Two unequal rooms joined by two doors

The hard box 0 < x < 6, 0 < y < 4 has a thin hard wall at x = 5, open for 0 < y < 1 and 2 < y < 3. Bound the lowest levels of the continuum −∇².

Bounds, including those on the lowest level's shift, are rounded outwards (lower ones down, upper ones up). Gaps, percentages and the shift come from the printed numbers.

Without the wall, the first levels are 13π²/144 = 0.8910 and 25π²/144 = 1.713. With the doors shut, the first is 41π²/400 = 1.0116345. At energy E, the mode sin qy with q = mπ/4 has κ = √(q² − E), and with unit value at the wall and zero at both ends, its slope drops there by D = κ(coth 5κ + coth κ).

Weinstein's method lowers the levels by relaxing ψ = 0 on the wall to the single condition ∫gψ dy = 0. Take g = 7 on (1, 1.25), 6 on (1.25, 1.75), 12 on (1.75, 2), 10 on (3, 3.25) and 2 on (3.25, 4), so that G = ∫g sin qy dy = [7 cos(q) − cos(5q/4) + 6 cos(7q/4) − 12 cos(2q) + 10 cos(3q) − 8 cos(13q/4) − 2 cos(4q)]/q. At E = 0.993:

m | κ | D | G | G²/D ≤
1 | 0.6133105i | −7.2864 | 9.0978 | −11.35
2 | 1.214 | 2.663 | 1.132 | 0.49
3 | 2.135 | 4.331 | 0.088 | 0.01
4 | 2.9794 | 5.974 | −6.491 | 7.06
5 | 3.7985 | 7.601 | 0.272 | 0.01
6 | 4.606 | 9.213 | 3.007 | 0.99
7 | 5.407 | 10.81 | −2.052 | 0.39
8 | 6.204 | 12.41 | 0.477 | 0.02
9 | 6.998 | 14.00 | 1.562 | 0.18
10 | 7.791 | 15.58 | 0.742 | 0.04

The later terms add at most 1.72, for a total of at most −0.44. A negative total means that the constraint removes the one level below E, so λ₁ ≥ 0.993. From above, let ψ solve −∇²ψ = Eψ in each room. Across the doors it is piecewise linear, with 0 at the ends and 1 at 0.5 and 3 at 2.5. Its transform is F = [4 sin(q/2) − 2 sin(q) − 6 sin(2q) + 12 sin(5q/2) − 6 sin(3q)]/q². At E = 1.01:

m | κ | D | F | F²D ≤
1 | 0.6270165i | −95.45 | 1.557 | −231.3
2 | 1.2072 | 2.652 | −0.671 | 1.2
3 | 2.131 | 4.323 | −0.100 | 0.1
4 | 2.977 | 5.969 | 1.621 | 15.7
5 | 3.796 | 7.596 | −0.080 | 0.1
6 | 4.604 | 9.209 | −0.435 | 1.8
7 | 5.405 | 10.81 | 0.803 | 7.0
9 | 6.997 | 13.99 | −0.486 | 3.4
10 | 7.789 | 15.58 | 0.157 | 0.4
11 | 8.581 | 17.16 | 0.017 | 0.1

The modes that the table skips have F = 0. The later terms add at most 1.5, for a total of at most −200. This has the sign of ∫|∇ψ|² − Eψ², so λ₁ ≤ 1.01. With several functions of each kind the sums become matrices, whose negative eigenvalues count the levels. The first row below starts afresh, with a constant g on each piece of wall and a single hat function in each door, and later rows subdivide these, most finely near the wall's tips.

functions g, ψ | λ₁ | λ₂ | λ₃ | λ₄ | λ₁'s gap/shift | time
2, 2 | 0.989 to 1.001 | 2.092 to 2.147 | 2.824 to 2.851 | 3.74 to 3.98 | 75% | 0.1 s
7, 5 | 0.9938 to 0.9977 | 2.117 to 2.135 | 2.842 to 2.847 | 3.896 to 3.947 | 24% | 0.1 s
14, 12 | 0.99511 to 0.99609 | 2.123 to 2.128 | 2.843 to 2.845 | 3.916 to 3.930 | 6.1% | 0.2 s
31, 29 | 0.995544 to 0.995619 | 2.125 to 2.126 | 2.844 to 2.845 | 3.922 to 3.924 | 0.47% | 0.3 s

The shift of λ₁ from the shut room is 0.01601 to 0.01610, and the table divides by the first. That is 13% of what removing the wall would give, with 50% of it open.